Free energy of the four-state Potts ferromagnet on the hyperkagome lattice with two types of bond

The infinite hyperkagome lattice has sites A to F in each cell (x,y,z). With a bare letter meaning cell 0, the bonds of type 1 are the translates of A–B(1,0,0), A–D, B–C, B–E, B–F(−1,0,−1), C–D, D–E(0,−1,0) and D–F; those of type 2 are the translates of A–C, A–F(0,0,−1), C–E and E–F(0,1,0). Each site has one of the colours a, b, c, d, and δᵢⱼ is 1 for equal colours and 0 otherwise. The Boltzmann weight has a factor (5/3)^δᵢⱼ for each bond of type 1 and 4^δᵢⱼ for each bond of type 2. Z sums these weights on a box of N sites with free boundaries. Bound p = lim (ln Z)/N, which is −βf per site.

Bounds are rounded outwards (lower ones down, upper ones up). Gaps and percentages come from the printed numbers.

Give the states a, b, c, d independent probabilities (1/16, 13/16, 1/16, 1/16) on A, C, E and F; (2/15, 3/5, 2/15, 2/15) on B and D. By Gibbs–Bogoliubov, p is at least any state's entropy plus its mean log weight, here 0.82986 + (41/60) ln(5/3) + (43/96) ln 4, so p ≥ 1.7998.

Order the sites by z, then y, then x, then letter, and write the weight as a product of one factor W per site, which depends on that site and on a few earlier ones, its shield. Summing over the last site turns its W into a number R(shield), and so on backwards, so each site multiplies Z by between min R and max R. Moving a positive factor from some sites in one W to their translates in another leaves p unchanged, and can make R more even. Each site is numbered 0, and its shield 1, 2, … is the first k of its list, but always includes those before the semicolon, with which it interacts.
A: F(0,0,−1); E(0,−1,0), A(−1,0,0), F(−1,0,−1), F(1,0,−1), E(1,−1,0), F(0,1,−1), F(1,1,−1)
B: A(−1,0,0), F(−1,0,−1); A, E(0,−1,0), F(0,1,−1), F(−1,1,−1), E(−1,0,0), F(−1,0,0)
C: B, A; E(0,−1,0), F(0,1,−1), F(−1,1,−1), F(−1,0,0), E(−1,0,0), F(0,2,−1)
D: C, A, E(0,−1,0); F(−1,0,0), E(1,−1,0), F(−1,−1,0), F(0,−1,0), F(1,−1,0)
E: C, B; F(0,1,−1), F(−1,1,−1), E(−1,0,0), F(−1,0,0), F(0,2,−1), F(1,1,−1)
F: D, E(0,−1,0); F(−1,0,0), E(1,−1,0), F(−1,−1,0), F(0,−1,0), E, F(1,−1,0)
Shield states are listed up to permuting the colours.

With nothing moved, only the sites that interact with site 0 matter.
A: W = 4^δ₀₁, and R = 4 + 3 = 7 always.
B: W = (5/3)^(δ₀₁ + δ₀₂), so R(aa) = 25/9 + 3 = 52/9, R(ab) = 2×5/3 + 2 = 16/3.
C: W = (5/3)^δ₀₁ · 4^δ₀₂, so R(aa) = 20/3 + 3 = 29/3, R(ab) = 5/3 + 4 + 2 = 23/3.
D: W = (5/3)^(δ₀₁ + δ₀₂ + δ₀₃), so R(aaa) = 125/27 + 3 = 206/27, R(aab) = R(aba) = R(abb) = 25/9 + 5/3 + 2 = 58/9, R(abc) = 3×5/3 + 1 = 6.
E: W = (5/3)^δ₀₂ · 4^δ₀₁, so R(aa) = 20/3 + 3 = 29/3, R(ab) = 4 + 5/3 + 2 = 23/3.
F: W = (5/3)^δ₀₁ · 4^δ₀₂, so R(aa) = 20/3 + 3 = 29/3, R(ab) = 5/3 + 4 + 2 = 23/3.
Hence 7 × 16/3 × 23/3 × 6 × 23/3 × 23/3 ≤ e^(6p) ≤ 7 × 52/9 × 29/3 × 206/27 × 29/3 × 29/3, and 1.920 ≤ p ≤ 2.090.

At k = 1, move factors from 1,2 of B to 0,1 of A; 1,2 of E to 0,1 of C and 1,2 of F to 0,3 of D.
A: W = 4^δ₀₁ · (10/9)^δ₀₁, and R = 40/9 + 3 = 67/9 always.
B: W = (5/3)^(δ₀₁ + δ₀₂) · (9/10)^δ₁₂, so R(aa) = 5/2 + 3×9/10 = 26/5, R(ab) = 2×5/3 + 2 = 16/3.
C: W = (5/3)^δ₀₁ · 4^δ₀₂ · (5/4)^δ₀₁, so R(aa) = 25/3 + 3 = 34/3, R(ab) = 25/12 + 4 + 2 = 97/12.
D: W = (5/3)^(δ₀₁ + δ₀₂ + δ₀₃) · (5/4)^δ₀₃, so R(aaa) = 625/108 + 3 = 949/108, R(aab) = 25/9 + 25/12 + 2 = 247/36, R(aba) = R(abb) = 125/36 + 5/3 + 2 = 257/36, R(abc) = 2×5/3 + 25/12 + 1 = 77/12.
E: W = (5/3)^δ₀₂ · 4^δ₀₁ · (4/5)^δ₁₂, so R(aa) = 16/3 + 3×4/5 = 116/15, R(ab) = 4 + 5/3 + 2 = 23/3.
F: W = (5/3)^δ₀₁ · 4^δ₀₂ · (4/5)^δ₁₂, so R(aa) = 16/3 + 3×4/5 = 116/15, R(ab) = 5/3 + 4 + 2 = 23/3.
Hence 67/9 × 26/5 × 97/12 × 77/12 × 23/3 × 23/3 ≤ e^(6p) ≤ 67/9 × 16/3 × 34/3 × 949/108 × 116/15 × 116/15, and 1.946 ≤ p ≤ 2.063.

At k = 3, move factors from 1,2 of A to 3,0 of E; 1,2 of B to 0,1 of A; 1,3 of B to 3,0 of A; 2,3 of C to 0,2 of A; 1,2 of C to 0,3 of B; 2,3 of D to 0,2 of A; 1,2 of D to 0,2 of C; 1,3 of D to 0,3 of C; 1,2 of E to 0,1 of C and 1,2 of F to 0,3 of D.
A: W = 4^δ₀₁ · (12/13)^δ₁₂ · (25/23)^δ₀₁ · (35/33)^δ₀₃ · (18/17)^δ₀₂ · (9/8)^δ₀₂, so R(aaa) = 5.0704 + 3×0.9231 ≈ 7.840, R(aab) = 4.781 + 0.979 + 2×0.923 = 7.606, R(aba) = 4.6113 + 1.1912 + 2 ≈ 7.803, R(abb) = 4.348 + 1.263 + 2 = 7.611, R(abc) = 4.348 + 1.191 + 1.061 + 1 = 7.600.
B: W = (5/3)^(δ₀₁ + δ₀₂) · (23/25)^δ₁₂ · (33/35)^δ₁₃ · (23/16)^δ₀₃, so R(aaa) = 3.4637 + 3×0.8674 ≈ 6.066, R(aab) = 2.5556 + 1.3225 + 2×0.9200 ≈ 5.718, R(aba) = 2.259 + 1.571 + 2×0.943 = 5.716, R(abb) = 1.667 + 2.396 + 2 = 6.063, R(abc) = 2×1.6667 + 1.4375 + 1 ≈ 5.771.
C: W = (5/3)^δ₀₁ · 4^δ₀₂ · (17/18)^δ₂₃ · (16/23)^δ₁₂ · (27/25)^δ₀₂ · (9/8)^δ₀₃ · (29/23)^δ₀₁, so R(aaa) = 6.710 + 3×0.657 = 8.681, R(aab) = 6.3153 + 0.7826 + 2×0.6957 ≈ 8.489, R(aba) = 2.364 + 4.320 + 2 = 8.684, R(abb) = 1.9847 + 4.5900 + 2×0.9444 ≈ 8.464, R(abc) = 2.101 + 4.320 + 1.125 + 1 = 8.546.
D: W = (5/3)^(δ₀₁ + δ₀₂ + δ₀₃) · (8/9)^(δ₁₃ + δ₂₃) · (25/27)^δ₁₂ · (24/19)^δ₀₃, so R(aaa) = 4.2783 + 3×0.7316 ≈ 6.473, R(aab) = 2.572 + 1.949 + 2×0.926 = 6.373, R(aba) = R(abb) = 3.119 + 1.481 + 2×0.889 = 6.378, R(abc) = 2×1.667 + 2.105 + 1 = 6.439.
E: W = (5/3)^δ₀₂ · 4^δ₀₁ · (13/12)^δ₀₃ · (23/29)^δ₁₂, so R(aaa) = 1495/261 + 3×23/29 = 2116/261, R(aab) = 460/87 + 299/348 + 2×23/29 = 897/116, R(aba) = 13/3 + 5/3 + 2 = 8, R(abb) = 4 + 65/36 + 2 = 281/36, R(abc) = 4 + 5/3 + 13/12 + 1 = 31/4.
F: W = (5/3)^δ₀₁ · 4^δ₀₂ · (19/24)^δ₁₂, so R(aaa) = R(aab) = 95/18 + 3×19/24 = 551/72, R(aba) = R(abb) = R(abc) = 5/3 + 4 + 2 = 23/3.
Hence, rounding outwards, 7.599 × 5.716 × 8.463 × 6.373 × 897/116 × 551/72 ≤ e^(6p) ≤ 7.840 × 6.066 × 8.685 × 6.474 × 2116/261 × 23/3, and 1.973 ≤ p ≤ 2.004.

Next, arbitrary moved factors are optimized for each side separately, the lower one by a local search. The upper bound is then the Markov entropy decomposition, which replaces the entropy per site by that of a site given its shield. Gaps are relative to Δ = p − 1.7876, the gain over uniformly random states, which is 0.195 at the midpoint of the best bounds.
k | shield states | p ≥ | p ≤ | gap/Δ | time
1 | 14 | 1.954 | 2.051 | 50% | 0.2 s
2 | 15 | 1.957 | 2.045 | 45% | 0.2 s
3 | 30 | 1.975 | 2.001 | 13% | 0.2 s
4 | 90 | 1.9792 | 1.9887 | 4.9% | 0.4 s
5 | 306 | 1.9807 | 1.9860 | 2.7% | 0.8 s
6 | 1,122 | 1.9809 | 1.9851 | 2.2% | 4 s
7 | 4,290 | 1.9816 | 1.9834 | 0.92% | 46 s
8 | 16,770 | 1.9817 | 1.9831 | 0.72% | 29 s

The Bethe approximation, 1.9649, lies 8.6% of Δ below the best lower bound. At k = 5, the upper bound is 2.090 with nothing moved, no better with one-site factors, 1.9879 with pairs and 1.9860 with triples, as with all factors.

The local distribution that attains the k = 8 upper bound has, uncertified, ⟨δᵢⱼ⟩ = 0.418 on type 1 and ⟨δᵢⱼ⟩ = 0.595 on type 2, against 0.513 and 0.672 in the product state. With the weight 4^(δᵢⱼ) changed to w^(δᵢⱼ), the bounds on p are these.
w | product state ≥ | k = 5 ≥ | k = 5 ≤
5/3 | 1.641 | 1.70021 | 1.70090
5/2 | 1.709 | 1.8146 | 1.8164
3 | 1.739 | 1.8748 | 1.8775
4 | 1.799 | 1.9807 | 1.9860
5 | 1.913 | 2.0717 | 2.0804
6 | 2.018 | 2.151 | 2.164
10 | 2.336 | 2.398 | 2.426